An expectation value from energy bounds for a cubic potential on the line

(a) A particle on the line has H = −d²/dx² + V with V = |x|³ (ħ²/2m = 1). E₀ is its lowest energy. Enclose ⟨x²⟩₀, the average in the eigenstate of energy E₀.
(b) E₀ is its lowest energy among odd states. Enclose ⟨|x|⟩₀, the average in the eigenstate of energy E₀. The rest is as in (a).

Bounds are rounded outwards (lower ones down, upper ones up). Gaps and percentages come from the rounded numbers as printed.

(a) The ground state has no node, so work among even states. By symmetry all formulas are written for x > 0.

If H + λO ≥ e, then E₀ + λ⟨O⟩₀ ≥ e. With an upper bound on E₀, each sign of λ bounds ⟨O⟩₀ from one side. Here O = x². The state ψ = e^(−a²x²/2) has ⟨xⁿ⁺²⟩/⟨xⁿ⟩ = (n + 1)/(2a²) and ⟨x⟩ = 1/(√π·a), and kinetic energy a²/2. So ⟨H⟩ = a²/2 + 1/(√π·a³), which has a minimum near a = 1.11, and a = 9/8 gives E₀ ≤ 81/128 + 512/(729√π) < 1.0291. That decimal is used below.

For real W(x), integrating ‖ψ′ + Wψ‖² by parts gives H = A†A + U, with A = d/dx + W and U = V + W′ − W² (W(0) = 0 leaves no boundary term). As A†A ≥ 0, H ≥ inf U, and a number lies under U if the difference can be written with no negative term.

With λ = 3/2, V becomes x³ + 3x²/2. For W = 3x/2,
  W′ = 3/2 and W² = 9x²/4
  U = x³ − 3x²/4 + 3/2
  U − 23/16 = x³ − 3x²/4 + 1/16 = (x − 1/2)²(x + 1/4) ≥ 0
so H + (3/2)O ≥ 23/16 > 1.437. Hence ⟨O⟩₀ ≥ (23/16 − 1.0291)/(3/2) = 1021/3750 > 0.272.

With λ = −3/2, V becomes x³ − 3x²/2. For W = x/2,
  W′ = 1/2 and W² = x²/4
  U = x³ − 7x²/4 + 1/2
  U + 5/16 = x³ − 7x²/4 + 13/16 = (x − 7/6)²(x + 7/12) + 1/54 ≥ 0
so H − (3/2)O ≥ −5/16 > −0.313. Hence ⟨O⟩₀ ≤ (−5/16 − 1.0291)/(−3/2) = 559/625 < 0.895.

So 0.272 ≤ ⟨x²⟩₀ ≤ 0.895, a gap of 113% of the observable's standard deviation (0.552). Numerically (uncertified) ⟨x²⟩₀ ≈ 0.4106. On the same scale the lower bound misses it by 25%, and the upper by 88%.

(b) Writing ψ = xf(|x|) makes f a radial function in 3 dimensions, with ∇²f = f″ + 2f′/x and weight x². Below, x stands for |x|.

Here O = x. The state f = e^(−a²x²/2) has ⟨xⁿ⁺²⟩/⟨xⁿ⟩ = (n + 3)/(2a²) and ⟨x⟩ = 2/(√π·a), and kinetic energy 3a²/2. So ⟨H⟩ = 3a²/2 + 4/(√π·a³), which has a minimum near a = 1.18, and a = 6/5 gives E₀ ≤ 54/25 + 125/(54√π) < 3.466. That decimal is used below.

For real W(x), integrating ‖f′ + Wf‖² by parts gives H = A†A + U, with A = d/dx + W and U = V + div W − W², where div W = W′ + 2W/x (it is enough to treat f that vanish near x = 0).

With λ = 3, V becomes x³ + 3x. For W = 5x/3 + 1/12,
  div W = 5 + 1/(6x) and W² = 25x²/9 + 5x/18 + 1/144
  U = x³ − 25x²/9 + 49x/18 + 719/144 + 1/(6x)
  x(U − 293/48) = x⁴ − 25x³/9 + 49x²/18 − 10x/9 + 1/6 = (x − 1)²[(x − 7/18)² + 5/324] ≥ 0
so H + 3O ≥ 293/48 > 6.104. Hence ⟨O⟩₀ ≥ (293/48 − 3.466)/3 = 15829/18000 > 0.879.

With λ = −3, V becomes x³ − 3x. For W = 3x/2 − 1 + 3/(10x),
  div W = 9/2 − 2/x + 3/(10x²) and W² = 9x²/4 − 3x + 19/10 − 3/(5x) + 9/(100x²)
  U = x³ − 9x²/4 + 13/5 − 7/(5x) + 21/(100x²)
  x²U = x⁵ − 9x⁴/4 + 13x²/5 − 7x/5 + 21/100 = (x − 3/10)²[(x − 4/3)²(x + 2227/2580) + (33/215)(x − 163/90)²] + (1/16)(x − 16/25)² + 49/50000 ≥ 0
so H − 3O ≥ 0. Hence ⟨O⟩₀ ≤ (−3.466)/(−3) = 1733/1500 < 1.156.

So 0.879 ≤ ⟨|x|⟩₀ ≤ 1.156, a gap of 70% of the observable's standard deviation (0.393). Numerically (uncertified) ⟨|x|⟩₀ ≈ 0.9683. On the same scale the lower bound misses it by 23%, and the upper by 48%.